A particle in a polyiamond of 37 triangles

·· ·· ·· ▲A ·· ·· ·· ·· ·· ·· ··
▲B ▼C ▲D ▼E ▲F ·· ▲G ▼H ▲I ▼J ▲K
·· ▲L ▼M ▲N ▼O ▲P ▼Q ▲R ▼S ·· ··
·· ▼T ▲U ▼V ▲W ▼X ▲Y ·· ·· ·· ··
▼Z ▲a ▼b ▲c ▼d ▲e ▼f ▲g ·· ·· ··
·· ▼h ·· ·· ▲i ▼j ·· ▼k ·· ·· ··

These equilateral triangles of side 1 are joined along their common edges. Bound the lowest eigenvalue λ₁ of the continuum −∇² with hard walls. Then enclose the next levels.

Bounds are rounded outwards (lower ones down, upper ones up), and the tabulated levels μ are rounded down. Gaps and ratios come from the printed bounds.

The area is 37√3/4, so Faber–Krahn gives λ₁ ≥ 1.134. Along the three lattice directions, chord lengths ℓ are at most (5, 4, 4) in N, O, P and d; (5, 4, 3) in F, M, V, W, X, e and f; (4, 4, 3) in b and c. Each chord costs at least π²/ℓ², |∇ψ|² is 2/3 of the three squared derivatives' sum, and no triangle, listed or not, has a smaller Σ1/ℓ² than the first, so λ₁ ≥ (2π²/3)(1/25 + 1/16 + 1/16) ≥ 1.085.

Crouzeix–Raviart functions are linear on each triangle and match only at edge midpoints. Their lowest level μ obeys μu = 16u − 4s, where s sums u over the other edges of an edge's two triangles. By Collatz–Wielandt, the largest s/u for any positive u on the 42 inner edges bounds μ from below:

edge | u | s | s/u ≤
AE | 18 | 33 + 28 = 61 | 3.389
BC | 7 | 25 | 3.572
CD | 25 | 7 + 33 + 47 = 87 | 3.480
DE | 33 | 18 + 25 + 47 + 28 = 118 | 3.576
DM | 47 | 25 + 33 + 40 + 70 = 168 | 3.575
EF | 28 | 18 + 33 + 49 = 100 | 3.572
FO | 49 | 28 + 77 + 70 = 175 | 3.572
GH | 9 | 24 + 6 = 30 | 3.334
GQ | 24 | 9 + 53 + 24 = 86 | 3.584
HI | 6 | 9 + 4 + 6 = 19 | 3.167
IJ | 4 | 6 + 6 + 2 = 14 | 3.500
IS | 6 | 6 + 4 + 9 = 19 | 3.167
JK | 2 | 4 | 2.000
LM | 40 | 47 + 24 + 70 = 141 | 3.525
LT | 24 | 40 + 43 = 83 | 3.459
MN | 70 | 47 + 40 + 77 + 87 = 251 | 3.586
NO | 77 | 49 + 70 + 87 + 70 = 276 | 3.585
NV | 87 | 70 + 77 + 76 + 89 = 312 | 3.587
OP | 70 | 49 + 77 + 53 + 71 = 250 | 3.572
PQ | 53 | 24 + 70 + 71 + 24 = 189 | 3.567
PX | 71 | 70 + 53 + 80 + 51 = 254 | 3.578
QR | 24 | 24 + 53 + 9 = 86 | 3.584
RS | 9 | 6 + 24 = 30 | 3.334
TU | 43 | 24 + 76 + 53 = 153 | 3.559
UV | 76 | 87 + 43 + 53 + 89 = 272 | 3.579
Ub | 53 | 43 + 76 + 33 + 37 = 189 | 3.567
VW | 89 | 87 + 76 + 80 + 75 = 318 | 3.574
WX | 80 | 71 + 89 + 75 + 51 = 286 | 3.575
Wd | 75 | 89 + 80 + 46 + 52 = 267 | 3.560
XY | 51 | 71 + 80 + 31 = 182 | 3.569
Yf | 31 | 51 + 37 + 21 = 109 | 3.517
Za | 13 | 33 + 13 = 46 | 3.539
ab | 33 | 53 + 13 + 13 + 37 = 116 | 3.516
ah | 13 | 13 + 33 = 46 | 3.539
bc | 37 | 53 + 33 + 46 = 132 | 3.568
cd | 46 | 75 + 37 + 52 = 164 | 3.566
de | 52 | 75 + 46 + 37 + 28 = 186 | 3.577
ef | 37 | 31 + 52 + 28 + 21 = 132 | 3.568
ej | 28 | 52 + 37 + 8 = 97 | 3.465
fg | 21 | 31 + 37 + 6 = 74 | 3.524
gk | 6 | 21 | 3.500
ij | 8 | 28 | 3.500

So μ ≥ 16 − 4×104/29 = 48/29, from NV. Liu's bound 1/λ₁ ≤ 1/μ + (0.1893h)² allows for what such functions miss on triangles of side h. With h = 1 it gives λ₁ ≥ 1.562. From above, take a continuous piecewise linear ψ with these values on the lattice with h = 1/2, where dots lie on the wall:

                 ·
               ·   ·
     ·   ·   ·   2   ·       ·   ·   ·   ·   ·
   ·   1   3   6   6   ·   ·   1   0   0   0   ·
 ·   ·   ·   9  12   9   ·   2   1   0   ·   ·   ·
       ·   9  16  17  12   5   2   1   ·
     ·   6  15  20  19  12   ·   ·   ·
       ·   9  17  20  17   9   ·
 ·   ·   ·  10  15  16  12   6   ·
   ·   1   4   7   9   9   6   2   ·
     ·   1   ·   ·   ·   3   ·   0   ·
       ·   ·       ·   1   ·   ·   ·
         ·       ·   ·   ·       ·

With Σψ² = 4544 and Σψψ′ = 11787 over neighbouring pairs, λ₁ ≤ 32(13632 − 11787)/(13632 + 11787) ≤ 2.323. On finer meshes, the same two methods give:

h | edges | μ | lower | upper | gap/upper | time
1/2 | 195 | 1.9417 | 1.908 | 2.313 | 18% | 10 ms
1/4 | 834 | 2.0335 | 2.024 | 2.178 | 7.1% | 20 ms
1/8 | 3444 | 2.0717 | 2.069 | 2.131 | 2.9% | 50 ms
1/16 | 13992 | 2.0877 | 2.087 | 2.113 | 1.2% | 0.9 s (also bounding λ₂ to λ₉)

The finest mesh also proves λ₂ ≥ ρ = 4.37. For a normalized trial state u of energy Λ < ρ and a field σ with div σ = −Λu, let η² = ∫|σ − ∇u|². Lehmann–Goerisch gives 1/λ₁ ≤ 1/Λ + ρη²/(Λ²(ρ − Λ)).

degree | triangles | η² | lower | upper Λ | gap/upper | time
2 | 148 | 0.0473 | 2.043 | 2.1325 | 4.2% | 20 ms
4 | 148 | 0.0124 | 2.083 | 2.1072 | 1.1% | 20 ms
2 | 344, graded | 0.00629 | 2.092 | 2.10502 | 0.62% | 20 ms
4 | 540, graded | 5.8×10⁻⁵ | 2.09948 | 2.09960 | 0.0057% | 90 ms

With λ₆ ≥ 8.84 and five trial states of degree 4, the matrix form of the same bound gives:

level | Liu, h = 1/16 | lower | upper | upper over λ₁'s
2 | 4.378 | 4.40141 | 4.40183 | 2.10
3 | 5.421 | 5.4639 | 5.4650 | 2.60
4 | 6.185 | 6.21080 | 6.21143 | 2.96
5 | 7.305 | 7.3525 | 7.3549 | 3.50